Gap of a frustration-free condensate with 4 modes

N bosons with annihilators a, b, c, d have the Hamiltonian H/N, where H = B₁†B₁ + B₂†B₂ + B₃†B₃ + B₄†B₄ + 2B₅†B₅ and
B₁ = a² − 4b²
B₂ = ad − d²
B₃ = b² − c²
B₄ = 4bc − d²
B₅ = 2cd − d²
Bound the least nonzero level Δ as N → ∞.

All bounds are rounded outwards (lower ones down, upper ones up). The percentage width comes from the printed bounds.

H is a sum of positive terms hᵢⱼ, one for each pair of particles. On monomials in the creation operators it acts by differentiation, and is an integer matrix. Two particles: H = [[2,−8,0], [−8,34,−2], [0,−2,2]] on a²,b²,c²; H = [[1,0,0,−2], [0,16,0,−8], [0,0,8,−8], [−1,−4,−4,8]] on ad,bc,cd,d²; and H = 0 on any other pair. So a pair term has norm 36.

Upper bounds. A condensate φ on which every B vanishes has zero energy. Move one boson to an eigenvector of the weighted sum of ∇B∇Bᵀ/|φ|². That state is an eigenstate of H/N up to an error of order 1/√N, so each nonzero eigenvalue x is at least Δ. For example, by amplitudes a:b:c:d,
2:1:1:2 has [[10,−16,0,−2], [−16,42,6,−8], [0,6,26,−16], [−2,−8,−16,14]]/5, x(25x³ − 460x² + 2248x − 1952) = 0, so Δ ≤ 1.102.

Lower bounds. H² sums products of pair terms that coincide (≥ 0), share one particle (T) or are disjoint (R ≥ 0). If T + tR ≥ κH for n particles and some fixed t, averaging over the n-subsets of N particles gives T + tR(n − 3)/(N − 3) ≥ κH(N − 2)/(n − 2). For large N the left side is at most H², so Δ ≥ κ/(n − 2). For n = 3, κ is the least generalized eigenvalue away from the zero mode. On the classes of connected states on which H acts:
a³,ab²,ac²: H = [[6,−8,0], [−24,34,−2], [0,−2,2]], T = [[24,−32,0], [−96,128,0], [0,0,0]], κ(κ − 4) = 0, κ = 0
the 17 states connected to a²b: κ = −25.81
That proves nothing.

Lower bounds on Δ as n grows. Knabe's version uses only the n-particle gap ε and the pair term's norm, and the other columns are κ/(n − 2):
n | largest matrix | gap ε of H ≥ | Knabe (ε − 36)/(n − 2) | t = 0 | t = 1 | t = 100 | seconds
3 | 17 | 0.1138 | none | fails (≈ −26) | fails (≈ −26) | fails (≈ −26) | 0.02
4 | 35 | 0.2158 | none | fails (≈ −17) | fails (≈ −13) | fails (≈ −12) | 0.02
5 | 56 | 0.5726 | none | fails (≈ −11) | fails (≈ −8.2) | 0.460 | 0.03
7 | 120 | 1.445 | none | fails (≈ −5.5) | fails (≈ −3.3) | 1.067 | 0.06
10 | 286 | 3.274 | none | fails (≈ −2.8) | fails (≈ −0.31) | 1.086 | 0.4

So 1.086 ≤ Δ ≤ 1.102, a width of 1.5% of the upper bound. A worst state (uncertified) at n = 10, t = 100 has mean composition 40:10:11:39%, against 40:10:10:40% for the best condensate above.